Young-diagram inequalities for the SU(5) triangular tube

For each n ∈ ℤ, the sites aₙ, bₙ and cₙ have five states (colours), P swaps two sites, and

H = Σₙ [2 [P(aₙ, aₙ₊₁) + P(bₙ, bₙ₊₁) + P(cₙ, cₙ₊₁)] + 3 [P(aₙ, bₙ) + P(bₙ, cₙ) + P(aₙ, cₙ)]].

Bound the ground-state energy per cell, e, in exact rationals.

Bounds and percentage ranges are rounded outwards (lower ends down, upper ends up), but values after ≈ are rounded to the nearest. The gap and percentages come from the printed bounds.

Averaged over n, let x = ⟨P(aₙ, aₙ₊₁) + P(bₙ, bₙ₊₁) + P(cₙ, cₙ₊₁)⟩/3 and y = ⟨P(aₙ, bₙ) + P(aₙ, cₙ) + P(bₙ, cₙ)⟩/3, so that e = 6x + 9y. A block here is two groups of sites, with one coupling inside each and one between them. The sum P(A) of all swaps in a group equals Σ(column − row) over the boxes of its Young diagram, which has at most five rows and is written by row lengths. The swaps across are P(A; B) = P(A ∪ B) − P(A) − P(B), and α⊗β → γ gives the diagrams of A, B and A ∪ B. A block's lowest level, averaged over its images under the lattice's symmetries, is a linear inequality on the means, and a linear program combines these.

Single bonds give x ≥ −1 and y ≥ −1, so e ≥ −6 − 9 = −15. Such blocks of three, four, five or six gain nothing in x and y alone.

Bring in the uncoupled p = ⟨P(aₙ, bₙ₊₁) + P(aₙ, cₙ₊₁) + P(bₙ, aₙ₊₁) + P(bₙ, cₙ₊₁) + P(cₙ, aₙ₊₁) + P(cₙ, bₙ₊₁)⟩/6, which must cancel in the end:
- 3P(b₁, c₁, a₂; a₁) − P(b₁, c₁, a₂) is least for [111]⊗[1] → [1111], at 3(−6 + 3) − (−3) = −6, tied with [21]⊗[1] → [211] and [3]⊗[1] → [31], so 3x + 5y − 2p ≥ −6.
- P(b₁, c₁, a₂, c₂; a₁, b₂) − P(a₁, b₂) is least for [1111]⊗[2] → [21111], at (−9 + 6 − 1) − 1 = −5, tied with [211]⊗[11] → [21111], [211]⊗[2] → [2211] and [22]⊗[2] → [222], so 2x + 4y + p ≥ −5.
- 3P(a₁, b₂, c₂; b₁, c₁, a₂) − P(a₁, b₂, c₂) − P(b₁, c₁, a₂) is least for [111]⊗[21] → [21111], at 3(−9 + 3 − 0) − (−3) − 0 = −15, tied with [21]⊗[111] → [21111], [21]⊗[21] → [2211] and [3]⊗[3] → [33], so 9x + 10y + 2p ≥ −15.
Then e = (11/17)(3x + 5y − 2p) + (12/17)(2x + 4y + p) + (5/17)(9x + 10y + 2p) ≥ −66/17 − 60/17 − 75/17 = −201/17 ≈ −11.8235. An optimal point is x = −11/17, y = −15/17, p = −3/17.

All two-group blocks of up to six among seven consecutive sites (ordered a₁, b₁, c₁, a₂, …), with 5 unknowns, stay at −201/17. The uncoupled p was picked with hindsight, by trying subsets of the means in this program's certificate.

From above, take products of antisymmetrized blocks. A swap is −1 inside one, and between blocks its mean is the chance of equal colours. Periods of 1, 2, 3 and 4 cells were searched.
- Single sites, repeated every two cells: give colour 1 to a₁, b₂, colour 2 to b₁, a₂, colour 3 to c₁ and colour 4 to c₂. Then x = 0 and y = 0, so e ≤ 0.
- Pairs, repeated every four cells: antisymmetrize b₁c₁ in colours {1, 2}, a₂a₃ in colours {1, 2}, b₂c₂ in colours {3, 4}, b₃c₃ in colours {3, 5}, a₄a₅ in colours {3, 5} and b₄c₄ in colours {1, 4}. Then x = (6×0 − 2×1 + 4×1/4)/12 = −1/12 and y = (8×0 − 4×1)/12 = −1/3, so e ≤ −7/2 = −3.5.
- Up to five sites, repeated every two cells: antisymmetrize a₁b₁c₁ in colours {1, 2, 3} and a₂b₂c₂ in colours {1, 4, 5}. Then x = 1/9 and y = −1, so e ≤ −25/3 ≈ −8.3333.

Numerically, weighted clusters of 7 sites certify e ≥ −10.963 (0.1 s for the best cluster tried), and a matrix-product state of bond dimension 32 certifies e ≤ −9.622 (20 s). The gap between the rational bounds −201/17 and −25/3 is 3.49, about 28% of the best upper bound's depth below the infinite-temperature energy of 3. By the numerical bounds, the rational lower bound's own error is 24 to 64% of that gap.

The matrix-product state has x = −0.137, y = −0.978 and p = −0.043 (uncertified).